Zero-energy scattering off a soft barrier

(a) In three dimensions H = −∇² + V (ħ²/2m = 1), with V = 12 + 36r − 48r² for r < 1 and V = 0 beyond. The regular zero-energy solution with ℓ = 0 has the radial part 1 − a/r outside. Enclose a.
(b) The regular zero-energy solution with ℓ = 1 has the radial part r(1 − a/r³) outside. The rest is as in (a).
(c) The regular zero-energy solution with ℓ = 2 has the radial part r²(1 − a/r⁵) outside. The rest is as in (a).

Bounds are rounded outwards (lower ones down, upper ones up). Gaps and percentages come from the rounded numbers as printed.

(a) Write that part as f. Then f + Kf = 1, where K takes each rⁿ in Vf to (n + 3 − rⁿ⁺²)/((n + 2)(n + 3)). K is positive for the product (f, g) = ∫Vfg r²dr, and a = (1, (1 + K)⁻¹1). The Born terms are mₖ = (1, Kᵏ1).

m₀ = (1, 1) = 4 + 9 − 48/5 = 17/5. As K ≥ 0, a ≤ 17/5 = 3.4.

K1 = 6 − 2r² − 3r³ + 12r⁴/5, so m₁ = (1, K1) = 24 + 54 − 312/5 − 18 + 12/5 + 144/5 − 64/5 = 16. Schwinger's a ≥ 2(1, g) − (g, (1 + K)g) with constant g gives a ≥ m₀²/(m₀ + m₁) = (17/5)²/(97/5) = 289/485 > 0.595.

m₂ = (K1, K1) = 144 + 324 − 2016/5 − 216 + 1248/35 + 1908/5 − 1916/15 − 1926/25 − 10512/275 + 1872/25 − 6912/325 = 230242/3003. The same step on m₀ − a = (1, K(1 + K)⁻¹1) gives a ≤ m₀ − m₁²/(m₁ + m₂) = 17/5 − 16²/(278290/3003) < 0.638.

So 0.595 ≤ a ≤ 0.638, a gap of 6.9% of a itself. Numerically (uncertified) a ≈ 0.6247. On the same scale the lower bound misses it by 4.8%, and the upper bounds 3.400 and 0.638 by 444% and 2.1%. The partial sums of the Born series Σ(−1)ᵏmₖ are 3.40, −12.6 and 64.1, and it diverges, since its terms have begun to grow.

(b) Write that part as rf. Then f + Kf = 1, where K takes each rⁿ in Vf to ((n + 5)/3 − rⁿ⁺²)/((n + 2)(n + 5)). K is positive for the product (f, g) = (1/3)∫Vfg r⁴dr, and a = (1, (1 + K)⁻¹1).

m₀ = (1, 1) = 4/5 + 2 − 16/7 = 18/35. As K ≥ 0, a ≤ 18/35 < 0.5143.

K1 = 2 − 6r²/5 − 2r³ + 12r⁴/7, so m₁ = (1, K1) = 8/5 + 4 − 184/35 − 14/5 + 8/35 + 184/35 − 192/77 = 206/385. Schwinger's a ≥ 2(1, g) − (g, (1 + K)g) with constant g gives a ≥ m₀²/(m₀ + m₁) = (18/35)²/(404/385) = 891/3535 > 0.2520.

m₂ = (K1, K1) = 16/5 + 8 − 416/35 − 56/5 + 272/175 + 21592/875 − 13232/1925 − 44/5 − 16832/3185 + 3552/343 − 768/245 = 3725244/6131125. The same step on m₀ − a = (1, K(1 + K)⁻¹1) gives a ≤ m₀ − m₁²/(m₁ + m₂) = 18/35 − (206/385)²/(7005794/6131125) < 0.2638.

So 0.2520 ≤ a ≤ 0.2638, a gap of 4.5% of a itself. Numerically (uncertified) a ≈ 0.26153. On the same scale the lower bound misses it by 3.6%, and the upper bounds 0.5143 and 0.2638 by 97% and 0.87%. The partial sums of the Born series Σ(−1)ᵏmₖ are 0.514, −0.0208 and 0.587, and it diverges, since its terms have begun to grow.

(c) Write that part as r²f. Then f + Kf = 1, where K takes each rⁿ in Vf to ((n + 7)/5 − rⁿ⁺²)/((n + 2)(n + 7)). K is positive for the product (f, g) = (1/5)∫Vfg r⁶dr, and a = (1, (1 + K)⁻¹1).

m₀ = (1, 1) = 12/35 + 9/10 − 16/15 = 37/210. As K ≥ 0, a ≤ 37/210 < 0.17620.

K1 = 6/5 − 6r²/7 − 3r³/2 + 4r⁴/3, so m₁ = (1, K1) = 72/175 + 27/25 − 264/175 − 171/175 + 2/35 + 2 − 64/65 = 178/2275. Schwinger's a ≥ 2(1, g) − (g, (1 + K)g) with constant g gives a ≥ m₀²/(m₀ + m₁) = (37/210)²/(3473/13650) > 0.12200.

m₂ = (K1, K1) = 432/875 + 162/125 − 1824/875 − 2052/875 + 4008/13475 + 282/49 − 23697/15925 − 1209/490 − 508/315 + 16/5 − 256/255 = 434587/10720710. The same step on m₀ − a = (1, K(1 + K)⁻¹1) gives a ≤ m₀ − m₁²/(m₁ + m₂) = 37/210 − (178/2275)²/(489767/4123350) < 0.12466.

So 0.12200 ≤ a ≤ 0.12466, a gap of 2.1% of a itself. Numerically (uncertified) a ≈ 0.124314. On the same scale the lower bound misses it by 1.9%, and the upper bounds 0.17620 and 0.12466 by 42% and 0.28%. The partial sums of the Born series Σ(−1)ᵏmₖ are 0.176, 0.0979 and 0.138.